Ground state of a quantum graph with one independent loop and four Dirichlet ends

The wires are AB, AC, AD, BE, CI, DF, EG, EH, HI, HJ, BO, CO, DO, IO of length 1. On each, the Hamiltonian is −d²/dx². At an end marked O, ψ = 0. At the vertices A to J, ψ is continuous and its outgoing slopes add up to zero. Bound the lowest level λ₁.

Bounds are rounded outwards (lower ones down, upper ones up), and the tabulated energies are rounded up. Gaps come from the printed bounds.

The total length is 14, and cutting DF, EG or HJ would isolate a part from O, so rearrangement onto an interval with one free end gives λ₁ ≥ π²/784 ≥ 0.0125.

The torsion function w solves −w″ = 1. Its vertex values, named after the vertices, obey Σ(own − neighbour's)/ℓ = Σℓ/2, summed over a vertex's wires, of lengths ℓ:

6A − 2B − 2C − 2D = 3
−2A + 6B − 2E = 3
−2A + 6C − 2I = 3
−2A + 6D − 2F = 3
−2B + 6E − 2G − 2H = 3
−2D + 2F = 1
−2E + 2G = 1
−2E + 6H − 2I − 2J = 3
−2C − 2H + 6I = 3
−2H + 2J = 1

So (A, B, C, D, E, F, G, H, I, J) = (918, 912, 718, 725, 1419, 858, 1552, 1394, 837, 1527)/266.

wire | ℓ | w, with x from the first end | maximum | ∫w | ∫w²
AB | 1 | 459/133 + 127x/266 − x²/2 | 3.565 at x = 127/266 | 3.52318 | 12.414
AC | 1 | 459/133 − 67x/266 − x²/2 | 3.451 at A | 3.15852 | 10.025
AD | 1 | 459/133 − 30x/133 − x²/2 | 3.451 at A | 3.17168 | 10.105
BE | 1 | 24/7 + 320x/133 − x²/2 | 5.335 at E | 4.46491 | 20.240
CI | 1 | 359/133 + 18x/19 − x²/2 | 3.148 at x = 18/19 | 3.00627 | 9.056
DF | 1 | 725/266 + x − x²/2 | 3.226 at F | 3.05890 | 9.379
EG | 1 | 1419/266 + x − x²/2 | 5.835 at G | 5.66792 | 32.148
EH | 1 | 1419/266 + 54x/133 − x²/2 | 5.417 at x = 54/133 | 5.37093 | 28.849
HI | 1 | 697/133 − 212x/133 − x²/2 | 5.241 at H | 4.27694 | 18.659
HJ | 1 | 697/133 + x − x²/2 | 5.741 at J | 5.57393 | 31.091
BO | 1 | 24/7 − 41x/14 − x²/2 | 24/7 at B | 1.79762 | 4.212
CO | 1 | 359/133 − 585x/266 − x²/2 | 2.699 at C | 1.43296 | 2.662
DO | 1 | 725/266 − 296x/133 − x²/2 | 2.726 at D | 1.44612 | 2.712
IO | 1 | 837/266 − 352x/133 − x²/2 | 3.147 at I | 1.65664 | 3.571

For a positive function, the least value of −w″/w is a lower bound (Barta), so λ₁ ≥ 1/max w ≥ 0.1713. As a trial state, w gives λ₁ ≤ ∫w/∫w² ≈ 47.607/195.12, at most 0.2440.

Grounding one more vertex (ψ = 0 there) gives a lowest level of at most λ₂. The new torsion function peaks at 4.646 for A, 153/38 for B, 4.894 for C, 16/3 for D, 2.612 for E, 28/5 for F, 131/34 for G, 2.732 for H, 4.240 for I and 3.970 for J. With E grounded it has A = 309/139, B = 345/278, C = 505/278, D = 587/278, F = 363/139, G = 1/2, H = 259/139, I = 240/139, J = 657/278 and peaks at F, so Barta gives λ₂ ≥ 0.382.

With more digits, the energy of w is 47.6065/195.122 ≈ 0.24398, and its variance is 14/195.122 − 0.24398² ≈ 0.01222. Temple's bound is 0.24398 − 0.01222/(0.382 − 0.24398), so λ₁ ≥ 0.1554, no better than Barta's 0.1713. Each further step solves −v″ = w and replaces w by v. The table gives its energy and variance, and Temple's bound both with λ₂ ≥ 0.382 and with λ₂ ≥ 0.609, which an exact count of levels proves.

step | upper | variance | lower, with 0.382 | with 0.609 | smaller gap/upper | time so far
1 | 0.2440 | 0.01222 | 0.1554 | 0.2105 | 14% | <1 ms
2 | 0.23356 | 0.000600 | 0.2295 | 0.2319 | 0.71% | 3 ms
3 | 0.23228292 | 8.024×10⁻⁵ | 0.23174 | 0.23206 | 0.096% | 5 ms
4 | 0.232104 | 1.14×10⁻⁵ | 0.232027 | 0.232073 | 0.013% | 7 ms